A wire network of eight cells at flux 1/5 per square

· · 1 · ·
· · 1 2 2
3 4 1 1 2
5 6 1 1 ·
· 7 · 8 ·

Equal digits mark the unit squares of one cell, and thin wires follow the cells' outlines. With f = 1/5 flux quanta per square, bound the lowest eigenvalue λ of (−i d/ds − a)², where a is the vector potential along a wire and junctions are Kirchhoff. In a superconductor, λ sets the Little–Parks shift of Tc.

Bounds are rounded outwards (lower ones down, upper ones up). Percentages come from the printed bounds.

From the picture's lower left corner, the junctions are at A(3, 4), B(1, 3), C(2, 3), D(0, 2), E(1, 2), F(2, 2), G(4, 2), H(1, 1), I(2, 1), J(3, 1), K(4, 1). A ring of length P whose flux is δ from an integer costs at least (2πδ/P)². Share out each wire's kinetic energy among rings:

cells enclosed | wires | P | flux | level | share | share×level ≥
2 | AG AG′ | 8 | 3/5 | π²/100 | 1/4 | 0.0246
8 | JK JK′ | 4 | 1/5 | π²/100 | 1/4 | 0.0246
1, 6 | AC AG CF EF EH GK HI IJ JK | 14 | 7/5 | 4π²/1225 | 1/4 | 0.0080
1, 8 | AC AG CF FI GK IJ JK′ | 14 | 7/5 | 4π²/1225 | 1/4 | 0.0080
1, 4, 6 | AC AG BC BE EH GK HI IJ JK | 14 | 8/5 | 4π²/1225 | 1/4 | 0.0080
3, 4, 6 | BC BD CF DE EH FI HI | 8 | 3/5 | π²/100 | 1/4 | 0.0246
3, 5, 6 | BD BE DH EF FI HI | 8 | 3/5 | π²/100 | 1/4 | 0.0246
5, 6, 7 | DE DH EF FI HI′ | 8 | 3/5 | π²/100 | 1/4 | 0.0246
1, 2, 4, 6, 7 | AC AG′ BC BE EH GK HI′ IJ JK | 18 | 12/5 | 4π²/2025 | 1/4 | 0.0048

No wire's shares may exceed 1 in all, and each wire collects share×level from every ring through it. The phase θ is for later.

wire | cells beside it | ℓ | θ = 2πf∫x dy | share used | cost per probability
AC | 1 | 4 | −2π/5 | 1 | 0.0080 + 0.0080 + 0.0080 + 0.0048 = 0.0288
AG | 1, 2 | 3 | −14π/5 | 1 | 0.0246 + 0.0080 + 0.0080 + 0.0080 = 0.0486
AG′ | 2 | 5 | −4π | 1/2 | 0.0246 + 0.0048 = 0.0294
BC | 4 | 1 | 0 | 3/4 | 0.0080 + 0.0246 + 0.0048 = 0.0374
BD | 3 | 2 | 0 | 1/2 | 0.0246 + 0.0246 = 0.0492
BE | 3, 4 | 1 | −2π/5 | 3/4 | 0.0080 + 0.0246 + 0.0048 = 0.0374
CF | 1, 4 | 1 | −4π/5 | 3/4 | 0.0080 + 0.0080 + 0.0246 = 0.0406
DE | 3, 5 | 1 | 0 | 1/2 | 0.0246 + 0.0246 = 0.0492
DH | 5 | 2 | 0 | 1/2 | 0.0246 + 0.0246 = 0.0492
EF | 4, 6 | 1 | 0 | 3/4 | 0.0080 + 0.0246 + 0.0246 = 0.0572
EH | 5, 6 | 1 | −2π/5 | 1 | 0.0080 + 0.0080 + 0.0246 + 0.0048 = 0.0454
FI | 1, 6 | 1 | −4π/5 | 1 | 0.0080 + 0.0246 + 0.0246 + 0.0246 = 0.0818
GK | 1 | 1 | −8π/5 | 1 | 0.0080 + 0.0080 + 0.0080 + 0.0048 = 0.0288
HI | 6, 7 | 1 | 0 | 1 | 0.0080 + 0.0080 + 0.0246 + 0.0246 = 0.0652
HI′ | 7 | 3 | 2π/5 | 1/2 | 0.0246 + 0.0048 = 0.0294
IJ | 1 | 1 | 0 | 1 | 0.0080 + 0.0080 + 0.0080 + 0.0048 = 0.0288
JK | 1, 8 | 1 | 0 | 1 | 0.0246 + 0.0080 + 0.0080 + 0.0048 = 0.0454
JK′ | 8 | 3 | 2π/5 | 1/2 | 0.0246 + 0.0080 = 0.0326

The cheapest wire bounds the whole, so λ ≥ 0.0288, set by AC, GK and IJ. From above, London's trial state has constant modulus. If its phase winds (1, 1, 0, 0, 0, 0, 0, 0) times around the cells, its loop currents 2πj obey Kirchhoff's equations, with lengths as resistances and winding − flux as the source:

12j₁ − 3j₂ − j₄ − j₆ − j₈ = 1 − 6/5
−3j₁ + 8j₂ = 1 − 3/5
4j₃ − j₄ − j₅ = −1/5
−j₁ − j₃ + 4j₄ − j₆ = −1/5
−j₃ + 4j₅ − j₆ = −1/5
−j₁ − j₄ − j₅ + 4j₆ − j₇ = −1/5
−j₆ + 4j₇ = −1/5
−j₁ + 4j₈ = −1/5

Thus j ≈ (−0.0336, 0.0374, −0.1077, −0.1196, −0.1112, −0.1372, −0.0843, −0.0584), and Σj×(right side) ≈ 0.14536. Times 4π², over the total length 33, this gives λ ≤ 0.1739. The windings (2, 0, 0, 0, 0, 0, 0, 0) give the next-lowest value, 0.2011.

Solving on each wire gives an exact count. The levels below k² number Σ⌊kℓ/π⌋ plus the negative pivots of the Hermitian matrix with diagonal Σ cot kℓ and off-diagonals −Σexp(iθ)/sin kℓ.

Here every kℓ is below π, so only the pivots count.

k | pivots, A to K | count
0.3229 | 0.930, 7.30, 3.74, 5.13, 7.61, 4.59, 2.76, 5.46, 5.67, 4.91, 0.00094 | 0
0.323 | 0.929, 7.30, 3.74, 5.12, 7.60, 4.59, 2.76, 5.46, 5.67, 4.91, −0.0056 | 1

The count gives 0.104264 ≤ λ ≤ 0.104329. The rings reach 28% of that upper bound, and London's exceeds it by 67%.

The three methods at this and other fields:

flux f | rings' bound, best shares | λ | London's bound | windings
1/20 | 0.0200 | 0.0316 to 0.0317 | 0.0341 | (0, 0, 0, 0, 0, 0, 0, 0)
1/10 | 0.0231 | 0.0483 to 0.0484 | 0.0503 | (1, 0, 0, 0, 0, 0, 0, 0)
1/5 | 0.0290 | 0.104264 to 0.104329 | 0.174 | (1, 1, 0, 0, 0, 0, 0, 0)
3/10 | 0.0147 | 0.0569 to 0.0570 | 0.248 | (2, 1, 0, 0, 0, 1, 0, 0)
2/5 | 0.0288 | 0.0754 to 0.0755 | 0.331 | (3, 1, 1, 0, 0, 1, 0, 0)
1/2 | 0.0503 | 0.132 to 0.133 | 0.368 | (3, 2, 1, 0, 0, 1, 0, 0)